27 particles with the Coulomb repulsion 1/r in a periodic 3D cell

27 identical classical particles lie in a periodic cell of volume 27, which is a 1 : 1 : √2 box. They and their images interact by v(r) = 1/r, in a uniform neutralizing background. Enclose e₀, the least value of the energy per particle e.

Bounds are rounded outwards (lower ones down, upper ones up). Gaps come from the printed bounds.

The edges are 2.673, 2.673, 3.78, and the wave exp(2πik·x) with indices (n₁ n₂ n₃) has k² = q/14.287, where q = 2n₁² + 2n₂² + n₃². Take Ewald's split v = s + w with s = erfc(√π r)/r, and let a hat denote the Fourier transform. Then e = b + ½ Σ s(r) + ½ Σ m ŵ(k). The first sum is over a particle's partners and images, averaged over particles, and the second over k ≠ 0, with m = |Σ exp(2πik·x)|²/729. The constant is b = [−ŝ(0) − w(0)]/2 = −1.5. Both sums are nonnegative, and a particle's own images give 1.57×10⁻¹¹, so e₀ ≥ −1.5000.

A Bravais lattice fits if its reciprocal basis has integer indices with determinant ±27. The best found are:
basis | q | first three r (partners) | ½ Σ s | ½ Σ m ŵ | e, at most
(2 −1 −2) (1 2 −3) (1 0 4) | 14, 19, 18 | 1.062 (2), 1.071 (2), 1.075 (2) | 0.02934 | 0.03345 | −1.4372
(2 −1 −2) (2 2 −1) (1 1 4) | 14, 17, 20 | 0.995 (2), 1.093 (2), 1.133 (2) | 0.0299 | 0.0334 | −1.4367
(1 −1 −3) (0 3 0) (2 −1 3) | 13, 18, 19 | 0.985 (2), 1.08 (2), 1.093 (2) | 0.03171 | 0.03640 | −1.4318
(1 1 3) (0 3 0) (3 0 0) | 13, 18, 18 | 0.985 (4), 1.224 (4), 1.26 (4) | 0.03432 | 0.03793 | −1.4277
The best of 304 numerical descents is lower by 0.0015. A particle's nearest partners average 8.67 at 1.03–1.15, 0.67 at 1.16–1.18, 0.44 at 1.20–1.21, 0.15 at 1.23, 0.89 at 1.24–1.27 and 0.67 at 1.29–1.31, and its verified energy gives e₀ ≤ −1.4387.

Following Delsarte and Yudin, move a function g(x) = Σ g_k cos(2πk·x)/27 from the first sum to the second. Both stay nonnegative if g lies below s summed over images and g_k ≥ −ŵ(k), and the bound rises by [g₀ − g(0)]/2. Linear programs find g, and Taylor bounds on boxes prove the inequality. Gaps are relative to the 0.0613 between b and the upper bound. Unused waves have g_k = 0, so their ½ Σ m ŵ is dropped, which is listed for the best trial on the same scale. The relaxed (dual) optimum can give an unused wave an impossible m ≤ −0.002, and the first with k² < 5.5 is named.
q up to | waves | lower bound | gap | dropped | violated | seconds
5 | 28 | −1.4931 | 89% | 52% | m(1 0 2) = −0.28 | 0.4
10 | 66 | −1.4794 | 66% | 52% | m(1 0 3) = −0.11 | 0.4
17 | 144 | −1.4717 | 54% | 24% | m(1 1 4) = −0.012 | 0.7
34 | 402 | −1.4472 | 14% | under 0.1% | m(2 1 5) = −0.13 | 1.7
52 | 798 | −1.4460 | 12% | under 0.1% | m(3 0 6) = −0.0098 | 5.9
69 | 1228 | −1.4459 | 12% | under 0.1% | m(2 0 8) = −0.018 | 9.9
So −1.4459 ≤ e₀ ≤ −1.4387.

Some waves of the best certificate, with m averaged over those related by symmetry (uncertified; 0 means zero within the solvers' tolerance):
indices | number | q | k | ŵ | ŵ + g_k | m, relaxed | m, trial
(0 0 1) | 2 | 1 | 0.265 | 3.65 | 3.64 | 0 | 2×10⁻⁷
(1 0 0) | 4 | 2 | 0.374 | 1.46 | 1.45 | 0 | 2×10⁻⁹
(1 0 1) | 8 | 3 | 0.458 | 0.784 | 0.759 | 0 | 3×10⁻⁸
(1 1 0) | 4 | 4 | 0.529 | 0.472 | 0.443 | 0 | 0.00045
(1 0 3) | 8 | 11 | 0.877 | 0.0368 | 0.0165 | 0 | 0.0018
(2 1 1) | 16 | 11 | 0.877 | 0.0368 | 0.0136 | 0 | 0.0011
(2 0 2) | 8 | 12 | 0.916 | 0.0271 | 0.00773 | 0 | 5×10⁻⁷
(1 1 3) | 8 | 13 | 0.954 | 0.0201 | 0.0037 | 0 | 3×10⁻⁵
(2 1 2) | 16 | 14 | 0.990 | 0.0150 | 0.00028 | 0 | 0.079
(0 0 4) | 2 | 16 | 1.058 | 0.00843 | 0.0016 | 0 | 3×10⁻⁷
(2 2 0) | 4 | 16 | 1.058 | 0.00843 | 0 | 0.17 | 0.026
(2 0 3) | 8 | 17 | 1.091 | 0.00637 | 0 | 0.23 | 3×10⁻⁵
(2 2 1) | 8 | 17 | 1.091 | 0.00637 | 0 | 0.17 | 0.28
(1 0 4) | 8 | 18 | 1.122 | 0.00483 | 0 | 0.17 | 0.25
(3 0 0) | 4 | 18 | 1.122 | 0.00483 | 0.00019 | 0 | 0.0054
(2 1 3) | 16 | 19 | 1.153 | 0.00367 | 0 | 0.19 | 0.17
(3 0 1) | 8 | 19 | 1.153 | 0.00367 | 0 | 0.12 | 0.096
(1 1 4) | 8 | 20 | 1.183 | 0.00280 | 0 | 0.042 | 0.00032
(2 2 2) | 8 | 20 | 1.183 | 0.00280 | 0 | 0.062 | 0.087
(3 1 0) | 8 | 20 | 1.183 | 0.00280 | 0 | 0.20 | 0.013
(3 1 1) | 16 | 21 | 1.212 | 0.00214 | 0 | 0.045 | 0.065
Over all waves, and from unrounded values, the trial's ½ Σ (ŵ + g_k) m is 36% of the gap, with 6% from (1 1 0), and its pairs' s − g is the rest.

The infinite bcc crystal has e = −1.4442. That lies within the enclosure, so no frustration is proved.